The order of the low levels of BH₃⁶⁺ (regular tetrahedron, R = 0.8 bohr)

Two electrons move in the continuum around fixed nuclei: B, H(1), H(2) and H(3) form a regular tetrahedron of edge R, where R = 0.8. In atomic units Ĥ = h₁ + h₂ + 1/r₁₂, with h = −∇²/2 − 5/r_B − 1/r_H(1) − 1/r_H(2) − 1/r_H(3). Energies omit the nuclear repulsion, 3·1/0.8 + 3·5/0.8 = 22.5. The point group is C3v, with B at (0, 0, 0.24), H(1) at (0.46, 0, −0.41), H(2) at (−0.23, 0.40, −0.41) and H(3) at (−0.23, −0.40, −0.41). Levels are numbered 1¹A₁, 2¹A₁, … in each sector. How much of their order can be proved?

Bounds are rounded outwards (lower ones down, upper ones up). Gaps come from the printed numbers.

The states of h below −2.5 are counted by the eigenvalues above 1 of its Birman–Schwinger kernel. Expanding that in 1540 Sturmians, with a bound on the rest, shows that eigenvalue number 15 is at most 0.913, so there are only 14: 6×a₁ + 4×e. Gaussian orbitals |i⟩ approximate those, and 2×e + 3×a₁ more allow for correlation. Bounds on their residuals prove h ≥ Σ eᵢ|i⟩⟨i| − 2.5(1 − P), where P projects on all 21. These are the main ones used below, with their radius about the centre of charge, their mean inverse distance from each kind of centre (which shows where they sit) and their e:

orbital | √⟨r²⟩ | ⟨1/r_B⟩ | ⟨1/r_H(1)⟩ | e
1a₁ | 0.410 | 4.97 | 1.29 | −16.301
2a₁ | 0.772 | 1.62 | 1.71 | −7.737
1e | 0.878 | 1.44 | 1.24 | −6.407
3a₁ | 1.17 | 1.42 | 0.80 | −5.362
4a₁ | 1.5 | 0.92 | 0.93 | −3.679
2e | 1.4 | 0.92 | 0.93 | −3.650
5a₁ | 1.7 | 0.79 | 0.76 | −3.380
3e | 1.5 | 0.80 | 0.79 | −3.365

Without repulsion a configuration has its bare energy, the sum of its e. A state with an electron outside P is only known to lie above −16.301 − 2.5 = −18.801, a ceiling on every bound from these orbitals. Bazley's projection restores part of the repulsion: by Cauchy–Schwarz, 1/r₁₂ is at least the operator that is (Q r₁₂ Q)⁻¹ on a set Q of configurations and 0 elsewhere, so that replacement lowers every level. Here Q holds all 441 products, and the true Ĥ in the same space gives upper bounds (20 s). Each gap is relative to the level's distance below the one-electron ion at −16.299.

level | leading configuration (uncertified) | its bare energy | lower | upper | gap
1¹A₁ | (1a₁)² 98% | −16.301 − 16.301 = −32.602 | −29.926 | −29.637 | 2.2%
1³A₁ | 1a₁ 2a₁ 99% | −16.301 − 7.737 = −24.038 | −22.829 | −22.803 | 0.40%
2¹A₁ | 1a₁ 2a₁ 97% | −16.301 − 7.737 = −24.038 | −22.594 | −22.487 | 1.7%
1³E | 1a₁ 1e 99% | −16.301 − 6.407 = −22.708 | −21.506 | −21.471 | 0.68%
1¹E | 1a₁ 1e 97% | −16.301 − 6.407 = −22.708 | −21.379 | −21.295 | 1.7%
2³A₁ | 1a₁ 3a₁ 98% | −16.301 − 5.362 = −21.663 | −20.611 | −20.584 | 0.63%
3¹A₁ | 1a₁ 3a₁ 96% | −16.301 − 5.362 = −21.663 | −20.476 | −20.395 | 2.0%
3³A₁ | 1a₁ 4a₁ 91% | −16.301 − 3.679 = −19.980 | −19.231 | −19.174 | 2.0%
4¹A₁ | 1a₁ 4a₁ 97% | −16.301 − 3.679 = −19.980 | −19.176 | −19.072 | 3.8%
2³E | 1a₁ 2e 99% | −16.301 − 3.650 = −19.951 | −19.135 | −19.074 | 2.2%
2¹E | 1a₁ 2e 97% | −16.301 − 3.650 = −19.951 | −19.116 | −19.042 | 2.7%
4³A₁ | 1a₁ 5a₁ 91% | −16.301 − 3.380 = −19.681 | −18.986 | −18.943 | 1.6%
3³E | 1a₁ 3e over 99% | −16.301 − 3.365 = −19.666 | −18.980 | −18.872 | 4.2%
3¹E | 1a₁ 3e over 99% | −16.301 − 3.365 = −19.666 | −18.978 | −18.862 | 4.5%
5¹A₁ | 1a₁ 5a₁ 97% | −16.301 − 3.380 = −19.681 | −18.971 | −18.912 | 2.3%

The same calculation puts every other level at −18.801 or above, so exactly 5·1 + 3·2 + 4·3 + 3·6 = 41 states lie lower, counting each level's spin and spatial degeneracy. The proved order is 1¹A₁ < 1³A₁ < 2¹A₁ < 1³E < 1¹E < 2³A₁ < 3¹A₁ < {3³A₁, 4¹A₁, 2³E, 2¹E} < {4³A₁, 3³E, 3¹E, 5¹A₁}, with chains of overlapping enclosures in braces. Within braces, 3³A₁ lies below 2³E and 2¹E.

Separate Temple–Lehmann bounds with correlated Gaussians narrow 1¹A₁ to [−29.6516575, −29.6516086], 1³A₁ to [−22.807543, −22.807014] and 1³E to [−21.47745, −21.47603].

Where one configuration makes up at least half of both a triplet and a singlet of the same symmetry, the best of these enclosures test Hund's rule. The means are those of the pure configuration in each spin:

configuration | levels | ⟨r₁₂⟩ | ⟨1/r₁₂⟩ | singlet − triplet | lower level
1a₁ 2a₁ | 1³A₁, 2¹A₁ | 0.919, 0.846 | 1.26, 1.62 | [0.213014, 0.320543] | triplet
1a₁ 1e | 1³E, 1¹E | 0.926, 0.857 | 1.28, 1.51 | [0.09703, 0.18245] | triplet
1a₁ 3a₁ | 2³A₁, 3¹A₁ | 1.07, 1.03 | 1.11, 1.35 | [0.108, 0.216] | triplet
1a₁ 4a₁ | 3³A₁, 4¹A₁ | 1.50, 1.49 | 0.828, 0.913 | [−0.002, 0.159] | undecided
1a₁ 2e | 2³E, 2¹E | 1.34, 1.34 | 0.889, 0.932 | [−0.042, 0.093] | undecided
1a₁ 5a₁ | 4³A₁, 5¹A₁ | 1.66, 1.66 | 0.728, 0.772 | [−0.028, 0.074] | undecided
1a₁ 3e | 3³E, 3¹E | 1.47, 1.47 | 0.792, 0.803 | [−0.106, 0.118] | undecided